Li²⁺ in a spherical cavity: Temple and Lehmann bounds

In atomic units, H = −½∇² − 3/r acts in the 3D continuum region r < 1.5, with ψ = 0 at r = 1.5. Enclose E, the lowest level with ℓ = 0. Levels are counted within that sector.

Bounds, including intermediate ones, are rounded outwards (lower ones down, upper ones up). Gaps and percentages come from the printed numbers.

If E < ρ ≤ E₂, the second level, then (H − E)(H − ρ) ≥ 0. That gives Temple's E ≥ ⟨H⟩ − variance/(ρ − ⟨H⟩) whenever ⟨H⟩ < ρ. Removing the wall at r = 1.5 lowers every level, to the Coulomb level n = 2, so E₂ ≥ −3²/(2·2²) = −1.125. A share 0.72 of the kinetic energy holds −3/r above its level n = 1, −4.5/0.72. The other 0.28 sees the empty cavity, whose second level exceeds 8.772, so E₂ ≥ 0.28·8.772 − 4.5/0.72 ≥ −3.794. The tangent 3/r ≤ (1/8)/r² + 18 turns the empty cavity's Bessel order 1/2 into 0. That function's second positive zero exceeds 5.52, so E₂ ≥ 5.52²/4.5 − 18 ≥ −11.23. Rounding down, take ρ = −1.2.

Put r = 1.5x and write the radial function as f(x). On 0 < x < 1,
  Hf = [−2x f″ − 4f′ − 18f]/(9x).
The measure is x² dx, and f needs f(1) = 0. The first four basis functions are
  f₁ = 1 − x,  Hf₁ = −(14/9)/x + 2
  f₂ = x − x²,  Hf₂ = −(4/9)/x − 2/3 + 2x
  f₃ = x² − x³,  Hf₃ = −4/3 + (2/3)x + 2x²
  f₄ = x³ − x⁴,  Hf₄ = −(8/3)x + (22/9)x² + 2x³
i, j | ⟨fᵢ, fⱼ⟩ | ⟨fᵢ, Hfⱼ⟩ | ⟨Hfᵢ, Hfⱼ⟩
1, 1 | 1/30 | −5/54 | 52/81
1, 2 | 1/60 | −4/135 | 23/81
2, 2 | 1/105 | −1/270 | 74/405
1, 3 | 1/105 | −1/90 | 64/405
2, 3 | 1/168 | 1/315 | 13/81
3, 3 | 1/252 | 1/140 | 176/945
1, 4 | 1/168 | −4/945 | 49/405
2, 4 | 1/252 | 19/3780 | 458/2835
3, 4 | 1/360 | 1/126 | 169/810
4, 4 | 1/495 | 97/11340 | 697/2835

Alone, f₁ has ⟨H⟩ = −25/9 ≈ −2.7778 and variance 11.5432. Subtracting 11.5432/1.5778 ≈ 7.32 gives E ≥ −10.10.
The 2×2 secular equation 27ε² + 12ε − 364 = 0 has roots −3.9006 and 3.4563 (rounded up), so E ≤ −3.9006. Lehmann's vector, which maximizes the Temple bound, is near
  f = 2f₁ − f₂ = 2 − 3x + x²,
  Hf = −(8/3)/x + 14/3 − 2x,
with ⟨H⟩ = −161/48 ≈ −3.354 and variance 9.944. Subtracting 9.944/2.154 ≈ 4.617 gives E ≥ −7.98.
The 3×3 secular equation 27ε³ − 357ε² − 1120ε + 4088 = 0 has roots −4.3449, 2.2794 and 15.288 (rounded up), so E ≤ −4.3449. Lehmann's vector is near
  f = 4f₁ − 8f₂ + 5f₃ = 4 − 12x + 13x² − 5x³,
  Hf = −(8/3)/x + 20/3 − (38/3)x + 10x²,
with ⟨H⟩ = −431/101 ≈ −4.267 and variance 5.869. Subtracting 5.869/3.067 ≈ 1.914 gives E ≥ −6.19.
The 4×4 secular equation 81ε⁴ − 3744ε³ + 28320ε² + 120064ε − 377696 = 0 has roots −4.4223, 2.2745, 13.170 and 35.201 (rounded up), so E ≤ −4.4223. Lehmann's vector is near
  f = 9f₁ − 27f₂ + 32f₃ − 13f₄ = 9 − 36x + 59x² − 45x³ + 13x⁴,
  Hf = −2/x − 20/3 + 2x + (290/9)x² − 26x³,
with ⟨H⟩ = −125983/28629 ≈ −4.40054 and variance 0.93929. Subtracting 0.93929/3.2005 ≈ 0.29348 gives E ≥ −4.695.

More polynomials close the gap, which is given relative to Δ = E₂ − E ≈ 6.70:
functions | Ritz upper | Temple with Ritz's vector | Lehmann lower | gap/Δ | seconds
1 | −2.7 | −10.1 | −10.1 | 1.1 | 0.001
2 | −3.9 | −8.7 | −7.7 | 0.57 | 0.002
3 | −4.3 | −6.2 | −6.0 | 0.25 | 0.003
4 | −4.42 | −4.74 | −4.66 | 0.036 | 0.004
6 | −4.42983 | −4.43136 | −4.43059 | 1.1e-4 | 0.007
8 | −4.42984884 | −4.42985044 | −4.42984947 | 9.4e-8 | 0.01

The lower bound that each floor gives, with four functions (the last is min Hψ/ψ for a polynomial with one node):
floor | ρ | Lehmann
free atom | −1.125 | −4.654
shared kinetic energy | −3.794 | −5.693
inverse-square tangent | −11.23 | no bound
local energy | 2.27 | −4.442
At ρ = −1.2, raising the lower bound from −4.66 to −4.42984947 closes 95.9% of the 4-function gap.

The sector's lowest level of H + g/r is concave in g, with slope ⟨1/r⟩. Local-energy bounds put it above −4.1225 at g = 0.1, above −4.7456 at g = −0.1 and below −4.4298 at g = 0. The two chords give 3.073 ≤ ⟨1/r⟩ ≤ 3.158. By the virial theorem the mean pressure on the wall is P = (2E + 3⟨1/r⟩)/(13.5π), so 0.0084 ≤ P ≤ 0.0145.